The best shape of cluster for the periodic Anderson model on a two-dimensional net with 8-rings and two sites per cell at n = 2

Spin-½ electrons move on an infinite two-dimensional lattice with sites A and B in each cell. Each site i also has a second orbital, labelled i′. Each cell's bonds, with the far end's cell offset in brackets, are of two types:
  α: A–B
  β: A–A(0,1), B–B(1,1)
Each site has three bonds.

  H = −Σ_bonds t T_ij + Σ_sites [U₂ d_i′ − v T_ii′],

with T_ij = Σ_σ (c†_iσ c_jσ + h.c.), n_i = n_i↑ + n_i↓ and d_i = n_i↑ n_i↓. Here t = 1, U₂ = 4 and v = 0.75. There are n = 2 electrons per site, or 4 per cell, and e is the ground-state energy per site.

Which of these clusters of four sites gives the highest lower bound on e? Sites are named by position, so B10 is site B of cell (1,0).
  (a) A00 B00 A01 A02
  (b) A00 A01 B01 A02
  (c) A00 B00 A01 B11
  (d) A00 B00 A01 B01

Bounds are rounded outwards (lower ones down, upper ones up). Gaps come from the printed numbers.

Averaging a ground state over the lattice's symmetries keeps its energy and gives equivalent terms equal means. All sites are equivalent. So if a cluster operator h has the same total coefficient, for each type of term, as one cell of H − μ Σ (n_i + n_i′), then 2e − 4μ = ⟨h⟩, which is at least the lowest level λ of h over all sectors of particle number and Sᶻ. Each bound has its own best μ, and a cluster's means refer to a mixture of the lowest states of h with the right density. A cell has one α bond and two β bonds, so with the sites numbered as listed, equal weights are:
cluster | bonds | shape | weight of a bond (α, β) | of a site
(a) | α 12, β 13 34 | path | 1, 1 | 1/2
(b) | α 23, β 12 24 | star | 1, 1 | 1/2
(c) | α 12, β 13 24 | path | 1, 1 | 1/2
(d) | α 12 34, β 13 | path | 1/2, 2 | 1/2

Upper bounds come from trial states. Uncorrelated sites, filled at random so as to minimize just the on-site terms, have energy about −1.1749. A Hartree–Fock state in a doubled cell (local spins up to 0.39 per orbital, hardly any net spin) gives e ≤ −1.8482. Separate strips holding 5/6 of the bonds, in matrix-product states of bond dimension 50, give e ≤ −1.7364. A gap is the distance from a lower bound to −1.8482, relative to the energy −1.1749 + 1.8482 = 0.6733 gained over the uncorrelated sites.

Each bound is at its best μ. N lists the particle numbers in one optimal mixture, with uncertified probabilities.
cluster | equal weights | optimized weights | gap | N | seconds
(a) | −2.4771 | −2.3624 | 76% | 7 (0.008), 8 (0.985), 9 (0.007) | 25
(b) | −2.3480 | −2.0768 | 34% | 5 (0.006), 6 (0.010), 7 (0.090), 8 (0.778), 9 (0.092), 10 (0.018), others (0.006) | 35
(c) | −2.4771 | −2.4556 | 90% | 8 | 7
(d) | −2.7582 | −2.4502 | 89% | 8 | 8

Cluster (b) is best either way. Reweighting helps (d) most, by 0.3080.

The weights of (c), at μ = 0.88, round to
  h = −1.32(T_11′ + T_22′)/2 − 0.18(T_33′ + T_44′)/2 − T_12 − 2(T_13 + T_24)/2 + 7.78(d_1′ + d_2′)/2 + 0.22(d_3′ + d_4′)/2 − 1.05(n_1 + n_2)/2 − 0.71(n_3 + n_4)/2 − 1.69(n_1′ + n_2′)/2 − 0.07(n_3′ + n_4′)/2.
With 0, 1, 2, … electrons the lowest levels are about 0.00, −2.33, −4.64, −5.96, −7.21, −7.77, −8.32, −8.389, −8.431, −8.37, −8.29, −8.12, −7.79, −6.82, −5.41, −2.26, 0.96. The proved minimum gives e ≥ [−8.4311 + 0.88 × 4]/2 ≥ −2.4556.

The weights of (a), at μ = 0.65, round to
  h = −0.88 T_11′ − 0.06 T_22′ − 0.54 T_33′ − 0.02 T_44′ − T_12 − 1.48 T_13 − 0.52 T_34 + 4.69 d_1′ + 0.15 d_2′ + 3.17 d_3′ − 0.01 d_4′ − 0.58 n_1 − 0.15 n_2 − 0.43 n_3 − 0.14 n_4 − 0.7 n_1′ − 0.02 n_2′ − 0.58 n_3′.
The levels are about 0.00, −2.57, −5.12, −6.02, −6.75, −7.05, −7.287, −7.319, −7.325, −7.331, −7.287, −7.16, −6.96, −5.86, −4.11, −1.38, 2.80. The proved minimum gives e ≥ [−7.3310 + 0.65 × 4]/2 = −2.3655. A separate certificate, not shown, has less rounded coefficients, and its own minimum over all particle numbers gives −2.3624.

For (b), at μ = 0.32, h is the sum over rows of the coefficient times the average of the operators.
operators | equal share | mean at equal shares (uncertified) | optimized coefficient, rounded
T_ii′, total −1.5:
  T_11′, T_44′ | 1/2 | 1.21 | 0
  T_22′ | 1/4 | 0.43 | −1.5
  T_33′ | 1/4 | 1.21 | 0
d_i′, total 8:
  d_1′, d_4′ | 1/2 | 0.02 | 0
  d_2′ | 1/4 | 0.01 | 8
  d_3′ | 1/4 | 0.02 | 0
n_i, total −0.64:
  n_1, n_4 | 1/2 | 1.31 | 0
  n_2 | 1/4 | 1.02 | −0.64
  n_3 | 1/4 | 1.31 | 0
n_i′, total −0.64:
  n_1′, n_4′ | 1/2 | 0.71 | 0
  n_2′ | 1/4 | 0.95 | −0.64
  n_3′ | 1/4 | 0.71 | 0
The terms that leave no choice add −T_23 − 2(T_12 + T_24)/2.
The levels are about 0.00, −2.77, −5.37, −5.433, −5.433, −5.433, −5.433, −5.433, −5.433, −5.433, −5.433, −5.433, −5.433, −5.433, −4.50, −2.21, 5.44. The proved minimum gives e ≥ [−5.4335 + 0.32 × 4]/2 ≥ −2.0768. Equal weights let ⟨T_33′⟩ exceed ⟨T_22′⟩ by 0.78, and the optimum brings both to about 0.88.

The gap 0.2286 of (b) splits among the terms of H by the difference of their uncertified means:
term | coefficient per site | mean in the bound | in the best trial state | part of the gap
T_ii′ | −0.75 | 0.8764 | 0.8134 | 0.0473
T_ij on α bonds | −0.5 | 0.9851 | 0.8713 | 0.0569
T_ij on β bonds | −1 | 0.9851 | 0.8797 | 0.1054
d_i′ | 4 | 0.0146 | 0.0193 | 0.0188
These approximate parts add up to 0.2284.

Two shapes can share H, each adding its own λ. Pairing (b) with (a) gains nothing at this precision. No other pair was tried.

Result: −2.0768 ≤ e ≤ −1.8482, a gap of 34%. The lower bound comes from cluster (b), as worked above.

With U₂ set to zero, the optimized bounds become (a) −2.5981, (b) −2.2913, (c) −2.6926 and (d) −2.6926, so the lead is unchanged.